Slowest relaxation of a stirred mixture of 4 species

N particles react by
2A ⇌ A + B, k = 6 forward, 2 back
2A ⇌ 2B, k = 9 forward, 1 back
A + B ⇌ 2B, k = 6 forward, 2 back
A + C ⇌ B + C, k = 6 forward, 2 back
A + C ⇌ B + D, k = 6 forward, 3 back
A + D ⇌ B + C, k = 18 forward, 4 back
2C ⇌ 2D, k = 12 forward, 27 back
at rates k·nn′/N, or k·n(n − 1)/N for like reactants. Bound the master equation's least nonzero decay rate Δ, over all compositions, as N → ∞.

All bounds are rounded outwards (lower ones down, upper ones up). The percentage width comes from the printed bounds.

Write dp/dt = −Hp/N. Detailed balance holds at A:B:C:D = 1:3:3:2, so H is similar to a sum of positive terms hᵢⱼ, one for each pair of particles. It conserves n(C) + n(D). Two particles: H = [[30,−2,−2], [−12,8,−4], [−18,−6,6]] on AA,AB,BB; H = [[12,0,−2,−3], [0,18,−4,0], [−6,−18,6,0], [−6,0,0,3]] on AC,AD,BC,BD; H = [[24,−54], [−24,54]] on CC,DD; and H = 0 on any other pair. So a pair term has norm 78.

Upper bounds. The fractions obey a′ = −24a² − 4ab − 12ac − 18ad + 4b² + 6bc + 3bd, b′ = 24a² + 4ab + 12ac + 18ad − 4b² − 6bc − 3bd, c′ = −6ac + 18ad − 4bc + 3bd − 24c² + 54d², d′ = 6ac − 18ad + 4bc − 3bd + 24c² − 54d². Near an equilibrium, linear observables are eigenfunctions up to an error of order 1/√N, so each nonzero eigenvalue x of the linearized dynamics is at least Δ. Among the species present, its matrix is minus the Jacobian. For absent species it is instead minus the rate matrix of one such particle in that background, which counts as lost when a reaction leaves two of them. A search for equilibria with low x gave these examples. By composition A:B:C:D,
1:3:0:0 has [[60,−20,0,0], [−60,20,0,0], [0,0,18,−27], [0,0,−18,27]]/4, x²(4x − 45)(x − 20) = 0, so Δ ≤ 45/4.
0:0:3:2 has [[72,−24,0,0], [−72,24,0,0], [0,0,144,−216], [0,0,−144,216]]/5, x²(5x − 96)(x − 72) = 0, so Δ ≤ 96/5.
6:18:3:2 has [[432,−144,−36,54], [−432,144,36,−54], [−18,6,252,−378], [18,−6,−252,378]]/29, x²(841x² − 34974x + 360720) = 0, so Δ ≤ 18.94.
1:3:3:2 has [[132,−44,−6,9], [−132,44,6,−9], [−18,6,162,−243], [18,−6,−162,243]]/9, x²(9x² − 581x + 7880) = 0, so Δ ≤ 19.39.
1:3:6:4 has [[204,−68,−6,9], [−204,68,6,−9], [−36,12,306,−459], [36,−12,−306,459]]/14, x²(98x² − 7259x + 103680) = 0, so Δ ≤ 19.33.

Lower bounds. H² sums products of pair terms that coincide (≥ 0), share one particle (T) or are disjoint (R ≥ 0). If T + tR ≥ κH for n particles and some fixed t, averaging over the n-subsets of N particles gives T + tR(n − 3)/(N − 3) ≥ κH(N − 2)/(n − 2). For large N the left side is at most H², so Δ ≥ κ/(n − 2). For n = 3, κ is the least generalized eigenvalue away from the zero mode. On the classes of connected states on which H acts:
AAA,AAB,ABB,BBB: H = [[90,−4,−2,0], [−36,46,−8,−6], [−54,−24,22,−12], [0,−18,−12,18]], T = [[5472,−368,−128,48], [−3312,1376,−240,−96], [−3456,−720,608,−240], [1296,−288,−240,288]], κ³ − 106κ² + 3160κ − 26880 = 0, κ = 14.93
AAC,AAD,ABC,ABD,BBC,BBD: H = [[54,0,−4,−3,−2,0], [0,66,−4,−2,0,−2], [−24,−36,26,0,−8,−6], [−12,−12,0,29,−8,−4], [−18,0,−12,−18,18,0], [0,−18,−6,−6,0,12]], T = [[1776,108,−196,−168,−24,36], [72,2808,−260,−114,48,−60], [−1176,−2340,642,270,−200,−66], [−672,−684,180,534,−160,−108], [−216,648,−300,−360,264,108], [216,−540,−66,−162,72,90]], κ = 1.882
ACC,ACD,ADD,BCC,BCD,BDD: H = [[48,0,−54,−4,−3,0], [0,30,0,−8,−2,−6], [−24,0,90,0,−4,0], [−12,−18,0,36,0,−54], [−12,−6,−36,0,9,0], [0,−6,0,−24,0,60]], T = [[1464,54,−3132,−264,90,216], [72,522,0,−192,−42,−18], [−1392,0,4536,96,−228,0], [−792,−432,648,672,54,−864], [360,−126,−2052,72,126,0], [288,−18,0,−384,0,666]], κ = −6.295
CCC,CDD: H = [[72,−54], [−72,54]], T = [[3456,−2592], [−3456,2592]], κ = 48
CCD,DDD: H = [[24,−162], [−24,162]], T = [[2592,−17496], [−2592,17496]], κ = 108
That proves nothing.
For n = 4, t = 1, κ is the least generalized eigenvalue away from the zero mode. On the classes of connected states on which H acts:
AAAA,AAAB,AABB,ABBB,BBBB: H = [[180,−6,−2,0,0], [−72,114,−12,−6,0], [−108,−54,68,−18,−12], [0,−54,−36,42,−24], [0,0,−18,−18,36]], T + R = [[27288,−1464,−360,72,24], [−17568,11184,−1536,−528,288], [−19440,−6912,4848,−1152,−432], [7776,−4752,−2304,2544,−1248], [1944,1944,−648,−936,1368]], κ = 32.77
the 8 states connected to AAAC: κ = 11.45
the 9 states connected to AACC: κ = 7.820
the 8 states connected to ACCC: κ = −0.8897
CCCC,CCDD,DDDD: H = [[144,−54,0], [−144,78,−324], [0,−24,324]], T + R = [[17280,−7776,17496], [−20736,15552,−104976], [3456,−7776,87480]], κ² − 390κ + 31104 = 0, κ = 195 − 3√769
CCCD,CDDD: H = [[72,−162], [−72,162]], T + R = [[11232,−25272], [−11232,25272]], κ = 156
That proves nothing.

Lower bounds on Δ as n grows. Knabe's version uses only the n-particle gap ε and the pair term's norm, and the other columns are κ/(n − 2):
n | largest matrix | gap ε of H ≥ | Knabe (ε − 78)/(n − 2) | t = 0 | t = 1 | t = 100 | seconds
3 | 6 | 6.099 | none | fails (≈ −6.3) | fails (≈ −6.3) | fails (≈ −6.3) | 0.02
4 | 9 | 9.446 | none | fails (≈ −1.0) | fails (≈ −0.44) | 2.84 | 0.04
5 | 12 | 12.72 | none | 0.553 | 1.03 | 3.06 | 0.06
7 | 20 | 19.25 | none | 1.72 | 2.03 | 3.15 | 0.09
10 | 36 | 29.01 | none | 2.33 | 2.52 | 3.19 | 0.1
15 | 72 | 45.27 | none | 2.69 | 2.81 | 3.21 | 0.3
25 | 182 | 77.78 | none | 2.94 | 3.00 | 3.23 | 2

So 3.23 ≤ Δ ≤ 45/4, a width of 71% of the upper bound. A worst state (uncertified) at n = 25, t = 100 has mean composition 1:3:58:38%, against 25:75:0:0% for the best equilibrium above.